The spinless Salpeter equation for a particle of mass 0.5 in a harmonic trap with a Gaussian dimple

In the continuum in three dimensions (ħ = c = 1), H = √(p² + 0.25) + V(r), with V = r²/2 − 5e^(−0.5r²). Bound the lowest level E for ℓ = 0, 1 and 3. Gaps are relative to the kinetic energy, without the rest mass.

Bounds are rounded outwards (lower ones down, upper ones up). Gaps and other percentages come from the printed numbers.

Two local substitutes for the root give lower bounds. One is Herbst's inequality, which in the sector ℓ is |p| ≥ C/r with C = 2Γ(ℓ/2 + 1)²/Γ(ℓ/2 + ½)². It's applied after √(p² + 0.25) ≥ s|p| + 0.5√(1 − s²) for any s in [0, 1]. The other uses that the square root is operator monotone: for any φ(r), 0.25 + p² ≥ M = 0.25 + φ′ + (2ℓ + 2)φ/r − φ², so H ≥ V + √M if M ≥ 0. From above, the root lies below each tangent (0.25 + p² + μ²)/(2μ), which gives a Schrödinger operator, and Ritz's method can take it exactly in momentum space. All bounds are proved in interval arithmetic. Brackets show the gap to the best bound on the other side.

For ℓ = 0, where the kinetic energy is about 1.63 (uncertified):
- With C = 2/π and s = 0.94, V + 0.94C/r ≥ −3.095, with its minimum at r ≈ 0.48, and the mass adds about 0.171, so E ≥ −2.93 (74%).
- φ = 2.35r/(1 + r²) gives M = 0.25 + 7.05/(1 + r²) − 10.2225r²/(1 + r²)² and E ≥ −2.31 (36%), tightest at r ≈ 0.20.
- φ = 3.5r/(1 + r²) − 2.6r/(4 + r²) gives M = 0.25 + 10.5/(1 + r²) − 7.8/(4 + r²) − 19.25r²/(1 + r²)² + 18.2r²/((1 + r²)(4 + r²)) − 1.56r²/(4 + r²)² and E ≥ −2.16 (27%), tightest at r ≈ 0.48.
- The best φ solves a Klein–Gordon problem: a validated node count shows 0.25 + p² ≥ max(−1.96 − V, 0)², so E ≥ −1.96 (15%).
- The nonrelativistic tangent μ = 0.5 adds 0.5 to the level of p² + V, at most −0.557, so E ≤ −0.05 (117%).
- The tangent μ = 2.2 adds about 1.157 to the level of p²/4.4 + V, at most −2.698, so E ≤ −1.54 (26%).
- The radial function e^(−2.4r) has ⟨V⟩ ≈ −3.744 and ⟨p²⟩ = 5.76, so Jensen's inequality would put its kinetic term below 2.452. Its momentum density, ∝ p²/(p² + 5.76)⁴, gives about 2.119, so E ≤ −1.62 (21%).
- Polynomials of 4, 6 and 8 terms times e^(−4r) give E ≤ −1.7146, −1.7166 and −1.7166 (1.8 s).
So −1.96 ≤ E ≤ −1.7166, a gap of 15%. The last Ritz step gained under 0.1% of that.

For ℓ = 1, where the kinetic energy is about 2.41 (uncertified):
- With C = π/2 and s = 0.98, V + 0.98C/r ≥ −1.474, with its minimum at r ≈ 0.68, and the mass adds about 0.099, so E ≥ −1.38 (41%).
- φ = 5.8r e^(−r) gives M = 0.25 + 29e^(−r) − 5.8r e^(−r) − 33.64r²e^(−2r) and E ≥ −0.75 (15%), tightest at r ≈ 0.65.
- The best φ gives E ≥ −0.51 (5.1%).
- The nonrelativistic tangent μ = 0.5 adds 0.5 to the level of p² + V, at most 1.901, so E ≤ 2.41 (121%).
- The tangent μ = 3 adds about 1.542 to the level of p²/6 + V, at most −1.768, so E ≤ −0.22 (12%).
- The radial function r e^(−3.2r) has ⟨V⟩ ≈ −3.264 and ⟨p²⟩ = 10.24, so Jensen's inequality would put its kinetic term below 3.239. Its momentum density, ∝ p⁴/(p² + 10.24)⁶, gives about 2.949, so E ≤ −0.31 (8.3%).
- Polynomials of 4, 6 and 8 terms times r e^(−5r) give E ≤ −0.3857, −0.3868 and −0.3868 (1.9 s).
So −0.51 ≤ E ≤ −0.3868, a gap of 5.1%. The last Ritz step gained under 0.1% of that.

For ℓ = 3, where the kinetic energy is about 3.61 (uncertified):
- With C = 9π/8 and s = 1, V + C/r ≥ 0.987, with its minimum at r ≈ 0.94, so E ≥ 0.98 (21%).
- φ = 10r e^(−r) gives M = 0.25 + 90e^(−r) − 10r e^(−r) − 100r²e^(−2r) and E ≥ 1.48 (7.4%), tightest at r ≈ 1.0.
- φ = 7r e^(−r) + 5.9r/(4 + r²) gives M = 0.25 + 53.1/(4 + r²) + 63e^(−r) − 7r e^(−r) − 46.61r²/(4 + r²)² − 82.6r²e^(−r)/(4 + r²) − 49r²e^(−2r) and E ≥ 1.57 (4.9%), tightest at r ≈ 1.0.
- The best φ gives E ≥ 1.710 (1.0%).
- The nonrelativistic tangent μ = 0.5 adds 0.5 to the level of p² + V, at most 5.8280, so E ≤ 6.328 (128%).
- The tangent μ = 4.2 adds about 2.1298 to the level of p²/8.4 + V, at most −0.2451, so E ≤ 1.885 (4.8%).
- The radial function r³ e^(−4.3r) has ⟨V⟩ ≈ −2.31022 and ⟨p²⟩ = 18.49, so Jensen's inequality would put its kinetic term below 4.3290. Its momentum density, ∝ p⁸/(p² + 18.49)¹⁰, gives about 4.10223, so E ≤ 1.793 (2.3%).
- Polynomials of 4, 6 and 8 terms times r³ e^(−6r) give E ≤ 1.74831, 1.74760 and 1.74758 (2.1 s).
So 1.710 ≤ E ≤ 1.74758, a gap of 1.0%. The last Ritz step gained under 0.1% of that.

The step from ℓ = 0 to ℓ = 1 is therefore between 1.20 and 1.58.